Temple's bound by hand for the lowest Pᵉ level of (K⁻, π⁻, ⁴He)

Particle 1 is a kaon of mass 3.537, 2 is a pion of mass 1, and 3 is a ⁴He nucleus of mass 26.71, idealized as nonrelativistic point charges in continuous space. With ħ, e and the pion's mass set to 1,
H = p₁²/7.074 + p₂²/2 + p₃²/53.42 − 2/r₁ − 2/r₂ + 1/r₁₂,
where r₁ and r₂ are measured from particle 3 and p₃ = −p₁ − p₂.
The Pᵉ sector has L = 1 and even parity. It has no s orbitals, so its continuum starts at E∞ = −1.56169653…, the 2p energy of (K⁻, ⁴He), whose reduced mass is about 3.123. Enclose its lowest level E₁ with a single exponential, relative to the binding energy B = E∞ − E₁.

Bounds are rounded outwards (lower ones down, upper ones up). Gaps and the final percentages come from the printed numbers.

Removing the recoil. Particle 3's kinetic energy and a share of particle 1's attraction form a hydrogenic problem, with no s wave in this sector, so p₃²/53.42 − 0.234/r₁ ≥ −26.71 × 0.234²/8. That leaves an atom with a fixed centre:
H ≥ H′ = p₁²/7.074 + p₂²/2 − 1.766/r₁ − 2/r₂ + 1/r₁₂ − 0.1828165…

The next level. Removing the positive term 1/r₁₂ lowers the first levels to −2.061696… (2p2p), −1.783918… (2p3p), −1.686696… (2p4p) and −1.641696… (2p5p). On 2p2p, 2p3p and 2p4p, r₁₂ has the matrix D ≈ [2.64549, −0.851025, −0.351399; −0.851025, 6.31599, −1.86124; −0.351399, −1.86124, 11.5375], and by Cauchy–Schwarz 1/r₁₂ is at least the operator that is D⁻¹ on them and 0 elsewhere (Bazley's projection). Adding D⁻¹ to their energies gives [−1.661347, 0.060409, 0.021939; 0.060409, −1.608572, 0.030127; 0.021939, 0.030127, −1.594494], with eigenvalues −1.70092, −1.62108 and −1.54242. 2p5p and the higher states stay put, so, rounding down, E₂ ≥ −1.6417. With no level in between, (H − E₁)(H + 1.6417) ≥ 0, which is Temple's E₁ ≥ ⟨H⟩ − σ²/(−1.6417 − ⟨H⟩) for a state with ⟨H⟩ < −1.6417 and variance σ².

An uncorrelated function. Take φ = A exp(−3.12r₁ − 0.4r₂), with wⱼ = xⱼ + iyⱼ, A = w₁z₂ − z₁w₂ and θᵢ the angle at particle i:
Hφ/φ ≈ −1.64130 − 0.0021727/r₁ − 1.1700/r₂ + 1/r₁₂ − 0.046724 cos θ₃.
Here ⟨1/r₁⟩ = 1.56, ⟨1/r₂⟩ = 0.2, ⟨1/r₁₂⟩ ≈ 0.19693 and ⟨cos θ₃⟩ = 0, so ⟨H⟩ ≈ −1.64130 − 0.00339 − 0.23400 + 0.19693 = −1.68176, which rounds up to −1.6817. Also ⟨1/r₁₂²⟩ ≈ 0.051096, ⟨1/r₁²⟩ = 3.2448, ⟨1/(r₁r₁₂)⟩ ≈ 0.30876, ⟨1/r₂²⟩ = 4/75, ⟨1/(r₂r₁₂)⟩ ≈ 0.051476, ⟨cos² θ₃⟩ = 0.2 and ⟨cos θ₃/r₁₂⟩ ≈ 0.0077503. The covariances of 1/r₁, 1/r₂, 1/r₁₂ and cos θ₃ are
[0.81120, 0, 0.0015492, 0; 0, 0.013333, 0.012090, 0; 0.0015492, 0.012090, 0.012315, 0.0077503; 0, 0, 0.0077503, 0.20000].
Weighted by the coefficients in Hφ/φ, the diagonal gives 0.000004 + 0.018252 + 0.012315 + 0.000437 and the cross terms −0.029022, so σ² ≈ 0.001986. Subtracting 0.001986/0.04 gives −1.7314 ≤ E₁ ≤ −1.6817.

For scale, a separate calculation with 126 Hylleraas terms gives −1.688926 ≤ E₁ ≤ −1.688911, whose upper end gives B ≈ 0.127. These are several choices of exp(−αr₁ − βr₂ + γr₁₂), some tuned on a coarse grid:
choice | α, β, γ | E₁ ≤ | σ² | E₁ ≥ | gap/B
hydrogenic | 3.1233…, 0.9639…, 0 | −1.5970 | 0.0512 | none, as ⟨H⟩ > −1.6417 | –
tuned for ⟨H⟩ at γ = 0 | 3.12, 0.5, 0 | −1.6878 | 0.002326 | −1.7383 | 0.40
tuned for Temple at γ = 0 | 3.12, 0.4, 0 | −1.6817 | 0.001986 | −1.7314 | 0.39
tuned for ⟨H⟩ | 3.12, 0.5, 0 | −1.6878 | 0.002326 | −1.7383 | 0.40
tuned for Temple | 3.12, 0.4, 0 | −1.6817 | 0.001986 | −1.7314 | 0.39
exact cusps | 3.1233…, 0.9639…, 0.3897… | −1.6604 | 0.0375 | −3.67 | 16

One more term, ψ = (1 + t f) A exp(−3.12r₁ − 0.4r₂), with t chosen for the lower bound:
f | t | E₁ ≤ | σ² | E₁ ≥ | gap/B
r₁r₂ cos θ₃ | 0.0027 | −1.6818 | 0.00191 | −1.7295 | 0.38
r₂² | 0.003 | −1.6776 | 0.00188 | −1.7300 | 0.41
The table leaves out f = r₁₂, r₁₂², (r₁ − r₂)², r₁r₂, r₁, r₂ and (r₁₂ − r₂), each of which removes under 3% of the lower bound's error. For f = r₁r₂ cos θ₃, in Lehmann's form, E₁ ≥ −1.6417 + ‖(H + 1.6417)ψ‖²/⟨ψ|H + 1.6417|ψ⟩ ≈ −1.6417 − (0.003592 − 0.05342t + 9.832t²)/(0.04007 + 0.03553t − 7.731t²), which at t = 0.0027 is at least −1.7295.

Measured from −1.688911, that function's upper bound is 5.6% of B higher and its lower bound 32% lower, against 290% without repulsion. Bazley's small matrix itself gives E₁ ≥ −1.7010, which is 9.5% lower, and so beats every Temple bound from these one- and two-term functions.